Landau levels with both Rashba and Dresselhaus coupling

An electron in the continuum plane has H = ½π² + (σ_xπ_y − σ_yπ_x) + 0.8(σ_xπ_x − σ_yπ_y) − 0.05σ_z, with π = p + 0.25(−y, x) for a field B = 0.5, Pauli matrices σ and ħ = m = e = 1. With n the Landau index, the parity (−1)ⁿσ_z is conserved. Enclose E, the lowest Landau level of parity +1.

Bounds, including intermediate ones, are rounded outwards (lower ones down, upper ones up). Relative gaps and percentages come from the printed numbers.

The state (n, σ_z) has energy ½(n + ½) − 0.05σ_z. The Rashba term joins (n, ↑) to (n + 1, ↓), with the squared element 2·0.5·1²(n + 1) = (n + 1). The Dresselhaus term joins (n, ↓) to (n + 1, ↑), with 0.64(n + 1). The sector is a chain with energies aᵢ and bonds bᵢ from i to i + 1:
i | n, spin | aᵢ | bᵢ²
0 | 0, ↑ | 0.2 | 1
1 | 1, ↓ | 0.8 | 1.28
2 | 2, ↑ | 1.2 | 3
3 | 3, ↓ | 1.8 | 2.56
4 | 4, ↑ | 2.2 | 5
5 | 5, ↓ | 2.8 | 3.84
6 | 6, ↑ | 3.2 | 7
7 | 7, ↓ | 3.8 | 5.12
8 | 8, ↑ | 4.2 | 9
9 | 9, ↓ | 4.8 | 6.4
10 | 10, ↑ | 5.2 | 11
11 | 11, ↓ | 5.8 | 7.68
12 | 12, ↑ | 6.2 | 13
13 | 13, ↓ | 6.8 | 8.96

Completing the square on the lowering operator leaves 0.25 − 0.05 − 2 = −1.8 for ↑ and 0.25 + 0.05 − 1.28 = −0.98 for ↓, so H ≥ −1.8.

Cutting the chain gives upper bounds. For lower bounds, Cauchy–Schwarz trades each bond b of the tail for shifts −w and −b²/w of its two sites. If the tail then stays above ε, there are at most as many levels below ε as negative pivots dᵢ = aᵢ − ε − bᵢ²/dᵢ₊₁.

Keep 6 sites, with w alternating between 1.5 and 2 from b₅ on. Site 6 becomes 3.2 − 2 − 3.84/1.5 ≥ −1.36, and site 7 becomes 3.8 − 1.5 − 7/2 ≥ −1.20. Every two sites these rise by 0.15 and 0. At ε = −1.39:
  d₅ = 4.19 − 1.5 ≈ 2.69
  d₄ = 3.59 − 5/2.69 ≈ 1.731264
  d₃ = 3.19 − 2.56/1.731264 ≈ 1.71131
  d₂ = 2.59 − 3/1.71131 ≈ 0.83696
  d₁ = 2.19 − 1.28/0.83696 ≈ 0.6607
  d₀ = 1.59 − 1/0.6607 ≈ 0.076
With no negative pivots, E ≥ −1.39. The plain cut at ε = −1.27 has
  d₅ = 4.07
  d₄ = 3.47 − 5/4.07 ≈ 2.2415
  d₃ = 3.07 − 2.56/2.2415 ≈ 1.9279
  d₂ = 2.47 − 3/1.9279 ≈ 0.9139
  d₁ = 2.07 − 1.28/0.9139 ≈ 0.6694
  d₀ = 1.47 − 1/0.6694 ≈ −0.024
With one negative pivot, E ≤ −1.27.

Keep 12 sites, with w alternating between 1.4 and 2 from b₁₁ on. Site 12 becomes 6.2 − 2 − 7.68/1.4 ≥ −1.28572, and site 13 becomes 6.8 − 1.4 − 13/2 ≥ −1.10000. Every two sites these rise by 0.086 and 0. At ε = −1.37344:
  d₁₁ = 7.17344 − 1.4 ≈ 5.77344
  d₁₀ = 6.57344 − 11/5.77344 ≈ 4.66816342
  d₉ = 6.17344 − 6.4/4.66816342 ≈ 4.80245115
  d₈ = 5.57344 − 9/4.80245115 ≈ 3.699396992
  d₇ = 5.17344 − 5.12/3.699396992 ≈ 3.789430657
  d₆ = 4.57344 − 7/3.789430657 ≈ 2.726196803
  d₅ = 4.17344 − 3.84/2.726196803 ≈ 2.764884317
  d₄ = 3.57344 − 5/2.764884317 ≈ 1.765046076
  d₃ = 3.17344 − 2.56/1.765046076 ≈ 1.72305293
  d₂ = 2.57344 − 3/1.72305293 ≈ 0.8323443
  d₁ = 2.17344 − 1.28/0.8323443 ≈ 0.635615
  d₀ = 1.57344 − 1/0.635615 ≈ 0.00016
With no negative pivots, E ≥ −1.37344. The plain cut at ε = −1.37301 has
  d₁₁ = 7.17301
  d₁₀ = 6.57301 − 11/7.17 ≈ 5.04
  d₉ = 6.17301 − 6.4/5.04 ≈ 4.903
  d₈ = 5.57301 − 9/4.903 ≈ 3.7374
  d₇ = 5.17301 − 5.12/3.7374 ≈ 3.8031
  d₆ = 4.57301 − 7/3.8031 ≈ 2.7324
  d₅ = 4.17301 − 3.84/2.7324 ≈ 2.76765
  d₄ = 3.57301 − 5/2.76765 ≈ 1.7664232
  d₃ = 3.17301 − 2.56/1.7664232 ≈ 1.7237537
  d₂ = 2.57301 − 3/1.7237537 ≈ 0.832622
  d₁ = 2.17301 − 1.28/0.832622 ≈ 0.635698
  d₀ = 1.57301 − 1/0.635698 ≈ −0.000064
With one negative pivot, E ≤ −1.37301.

In exact arithmetic, with gaps relative to the cyclotron energy 0.5:
sites | first w | lower | upper | relative gap | seconds
1 | 2 | −1.9 | 0.3 | 4.4 | 0.02
2 | 1.8 | −1.6 | −0.5 | 2.2 | 0.03
3 | 2 | −1.54 | −0.81 | 1.5 | 0.03
4 | 1.6 | −1.44 | −1.05 | 0.78 | 0.04
5 | 2 | −1.43 | −1.17 | 0.52 | 0.04
6 | 1.5 | −1.39 | −1.27 | 0.24 | 0.04
8 | 1.5 | −1.378 | −1.349 | 0.058 | 0.03
10 | 1.4 | −1.3736 | −1.3695 | 0.0082 | 0.04
12 | 1.4 | −1.37344 | −1.37301 | 8.6e-4 | 0.03
15 | 2 | −1.3734143 | −1.3734061 | 1.6e-5 | 0.04
18 | 1.4 | −1.373413761 | −1.373413700 | 1.2e-7 | 0.04
22 | 1.4 | −1.37341375685 | −1.37341375679 | 1.2e-10 | 0.03

The eigenstate's weights on sites 0 to 11 are about 0.0471, 0.1166, 0.2155, 0.2178, 0.1789, 0.1170, 0.0605, 0.0295, 0.0110, 0.0043, 0.0013 and 4.1e-4 (uncertified). They give ⟨σ_z⟩ ≈ 0.029. Second-order perturbation theory from site 0 gives 0.2 − 1/0.6 ≈ −1.4667, which is below the best lower bound by 19% of 0.5.

The first three levels of each parity:
parity | level | lower | upper
+1 | 1 | −1.37342 | −1.37341
+1 | 2 | −0.88366 | −0.88365
+1 | 3 | −0.40730 | −0.40729
−1 | 1 | −1.37221 | −1.37220
−1 | 2 | −0.87113 | −0.87112
−1 | 3 | −0.35840 | −0.35839
The ground level has parity +1, and the first gap lies between 0.00120 and 0.00122, against 0.1 without spin–orbit coupling.